Delsarte–Yudin bounds for 25 particles on a circle with the double-Gaussian potential exp(−0.6r²) − 0.25 exp(−0.15r²)

N = 25 classical particles lie on the unit circle in ℝ², and r is the chord between two. The energy E sums exp(−0.6r²) − 0.25 exp(−0.15r²) over all 300 pairs, and E₀ is its minimum. Particles may coincide.

Bounds, including those on the energy's second difference in N, are rounded outwards (lower ones down, upper ones up). Gaps and the slack on the trial come from the printed bounds.

Write exp(−0.6r²) − 0.25 exp(−0.15r²) as f(t), with t = x·y = 1 − r²/2. For a pair at the angle θ put P_k(t) = cos kθ. By the addition theorem, each structure factor S_k = 1 + (2/25) Σ_pairs P_k(t) is a sum of squares. For h = Σ c_k P_k,
E = 312.5 c₀ − 12.5 h(1) + Σ_pairs (f − h) + 12.5 Σ_(k≥1) c_k S_k,
so E₀ ≥ 312.5 c₀ − 12.5 h(1) if h ≤ f and c₁, c₂, … ≥ 0. Numerically f = 0.230 + 0.374 P₁ + 0.118 P₂ + 0.0235 P₃ + 0.00349 P₄ + 0.000414 P₅ + (4.11×10⁻⁵) P₆ + (3.50×10⁻⁶) P₇ + (3×10⁻⁷) P₈ + … No coefficient with 1 ≤ k ≤ 20 is below −10⁻⁵.

Linear programs find h, and interval arithmetic proves h ≤ f. The dual optimum (uncertified) gives a particle w partners at each contact point t, and its first negative S_k shows the least degree worth trying next.
degree | t (w) with w ≥ 0.01 | f(t) | lower bound | next S_k ≤ −0.002 (k ≤ 30) | seconds
1 | −0.042 (24) | 0.104 | 31.0 | S₂ = −23 | 0.04
2 | −1 (8.2), 0.457 (15.8) | −0.046, 0.309 | 56.12 | S₃ = −23 | 0.04
3 | −0.714 (12.3), 0.668 (11.7) | −0.022, 0.445 | 61.655 | S₄ = −23 | 0.04
4 | −1 (5), −0.323 (9.9), 0.775 (9.2) | −0.046, 0.036, 0.53 | 62.506 | S₅ = −23 | 0.05
5 | −0.868 (8.3), −0.017 (8.2), 0.836 (7.6) | −0.036, 0.111, 0.583 | 62.6095 | S₆ = −23 | 0.05
7 | −0.925 (6.2), −0.392 (6.2), 0.363 (6.1), 0.898 (5.5) | −0.041, 0.024, 0.259, 0.642 | 62.6208419 | S₈ = −22 | 0.04
9 | −0.952 (5), −0.593 (5), −0.013 (4.9), 0.567 (4.9), 0.928 (4.3) | −0.043, −0.007, 0.112, 0.375, 0.673 | 62.6209130 | S₁₀ = −22 | 0.04

The best of 300 descents has, numerically, 25 inequivalent sites, with t from −0.997 to 0.985. Its S_k start 0, 0, 0, 0, 0, 0, 5×10⁻¹¹, 3×10⁻⁹. Its verified energy gives 62.6209130 ≤ E₀ ≤ 62.6209134. Random positions average 69.116, so the correlation energy (the amount that the upper bound saves) is 6.495. Relative to the correlation energy, the gap is 487% at degree 1, 100% at 2, 15% at 3, 1.8% at 4, 0.18% at 5, 0.0011% at 7 and under 0.0001% at 9.

A short certificate is exactly
h = 0.2303857 + 0.374325 P₁ + 0.117843 P₂ + 0.0235 P₃ + 0.003486 P₄ + 0.000414 P₅ + 0.000041 P₆ + 0.000003 P₇,
with h ≤ f proved on 11 subintervals. It has h(1) = 0.7499977 against f(1) = 0.75, so E₀ ≥ 62.620560. Its slack on the trial is 0.000353. From unrounded values, the S_k supply under 0.1% of that. The table shares out the rest, assigning the trial's pairs to the nearest local minimum of f − h.
t | P₁, P₂, P₃, P₄, P₅, P₆, P₇ | f | h | pairs | share of slack
−1 | −1, 1, −1, 1, −1, 1, −1 | −0.0464850 | −0.0464863 | 68 | 25.8%
−0.583 | −0.583, −0.32, 0.956, −0.795, −0.03, 0.829, −0.937 | −0.0058584 | −0.0058589 | 78 | 24.1%
0.325 | 0.325, −0.789, −0.838, 0.244, 0.996, 0.403, −0.734 | 0.2406864 | 0.2406853 | 79 | 33.8%
0.894 | 0.894, 0.598, 0.176, −0.284, −0.683, −0.938, −0.994 | 0.6383825 | 0.6383824 | 75 | 16.3%

The same h gives E₀ ≥ 0.11519285N² − 0.37499885N for every N.
N | lower | trial's sites × occupancy | upper
23 | 52.312044 | 23×1 | 52.312342
24 | 57.351109 | 24×1 | 57.351434
25 | 62.620560 | 25×1 | 62.6209134
26 | 68.120396 | 26×1 | 68.120780
27 | 73.850618 | 1×2 + 25×1 | 73.851034
With the best bounds for 25, this puts E₀(26) − 2E₀(25) + E₀(24) between 0.22967 and 0.23039.